Confinement by zero-point motion across flat valleys

(a) A particle in four dimensions has H = −∇² + V with V = 2x²y² + x²z²/2 + 8x²u² + 2y²z² + 2y²u² (ħ²/2m = 1). E₀ is its lowest energy. V vanishes along every axis. Show that the spectrum is discrete all the same, and enclose E₀.
(b) As in (a), with V = 2x²y² + x²z²/2 + 8x²u² + 2y²z² + 8y²u².

Bounds are rounded outwards (lower ones down, upper ones up), and the constant 1.018 is rounded down. Percentage gaps come from the rounded numbers as printed.

(a) Split each term 2kx²y² of V into equal halves. One borrows a share s of y's kinetic energy, with −s∂²/∂y² + kx²y² ≥ √(sk)|x|, and the other borrows likewise from x. What is left separates, and −μ∂²/∂x² + g|x| ≥ 1.018(μg²)^(1/3) by the first zero of Ai′. That operator has a discrete spectrum, so H has too.

Let x lend 9/64, y lend 9/64, z lend 1/4 and u lend 1/4 to each term that contains it. Then
  x: μ = 1 − 3(9/64) = 37/64, g = √((9/64)·1) + √((1/4)·(1/4)) + √((1/4)·4) = 3/8 + 1/4 + 1 = 13/8, μg² = 6253/4096
  y: μ = 1 − 3(9/64) = 37/64, g = √((9/64)·1) + √((1/4)·1) + √((1/4)·1) = 3/8 + 1/2 + 1/2 = 11/8, μg² = 4477/4096
  z: μ = 1 − 2(1/4) = 1/2, g = √((9/64)·(1/4)) + √((9/64)·1) = 3/16 + 3/8 = 9/16, μg² = 81/512
  u: μ = 1 − 2(1/4) = 1/2, g = √((9/64)·4) + √((9/64)·1) = 3/4 + 3/8 = 9/8, μg² = 81/128
so E₀ ≥ 1.018[(6253/4096)^(1/3) + (4477/4096)^(1/3) + (81/512)^(1/3) + (81/128)^(1/3)] > 3.64.

Upper bound. Let ψ² be Gaussian with variances (α, β, δ, ε) and mean 0, so that its kinetic energy is 1/(4α) + 1/(4β) + 1/(4δ) + 1/(4ε). Here ⟨V⟩ = 2αβ + αδ/2 + 8αε + 2βδ + 2βε. With α = 1/3, β = 1/3, δ = 2/3 and ε = 1/3, E₀ ≤ (3/4 + 3/4 + 3/8 + 3/4) + (2/9 + 1/9 + 8/9 + 4/9 + 2/9) = 325/72 < 4.52.

So 3.64 ≤ E₀ ≤ 4.52, a gap of 19% of the upper bound.

(b) Let x lend 4/25, y lend 4/25, z lend 4/25 and u lend 9/25 to each term that contains it. Then
  x: μ = 1 − 3(4/25) = 13/25, g = √((4/25)·1) + √((4/25)·(1/4)) + √((9/25)·4) = 2/5 + 1/5 + 6/5 = 9/5, μg² = 1053/625
  y: μ = 1 − 3(4/25) = 13/25, g = √((4/25)·1) + √((4/25)·1) + √((9/25)·4) = 2/5 + 2/5 + 6/5 = 2, μg² = 52/25
  z: μ = 1 − 2(4/25) = 17/25, g = √((4/25)·(1/4)) + √((4/25)·1) = 1/5 + 2/5 = 3/5, μg² = 153/625
  u: μ = 1 − 2(9/25) = 7/25, g = √((4/25)·4) + √((4/25)·4) = 4/5 + 4/5 = 8/5, μg² = 448/625
so E₀ ≥ 1.018[(1053/625)^(1/3) + (52/25)^(1/3) + (153/625)^(1/3) + (448/625)^(1/3)] > 4.05.

Upper bound. Here ⟨V⟩ = 2αβ + αδ/2 + 8αε + 2βδ + 8βε. With α = 1/4, β = 1/4, δ = 3/4 and ε = 1/4, E₀ ≤ (1 + 1 + 1/3 + 1) + (1/8 + 3/32 + 1/2 + 3/8 + 1/2) = 473/96 < 4.93.

So 4.05 ≤ E₀ ≤ 4.93, a gap of 18% of the upper bound.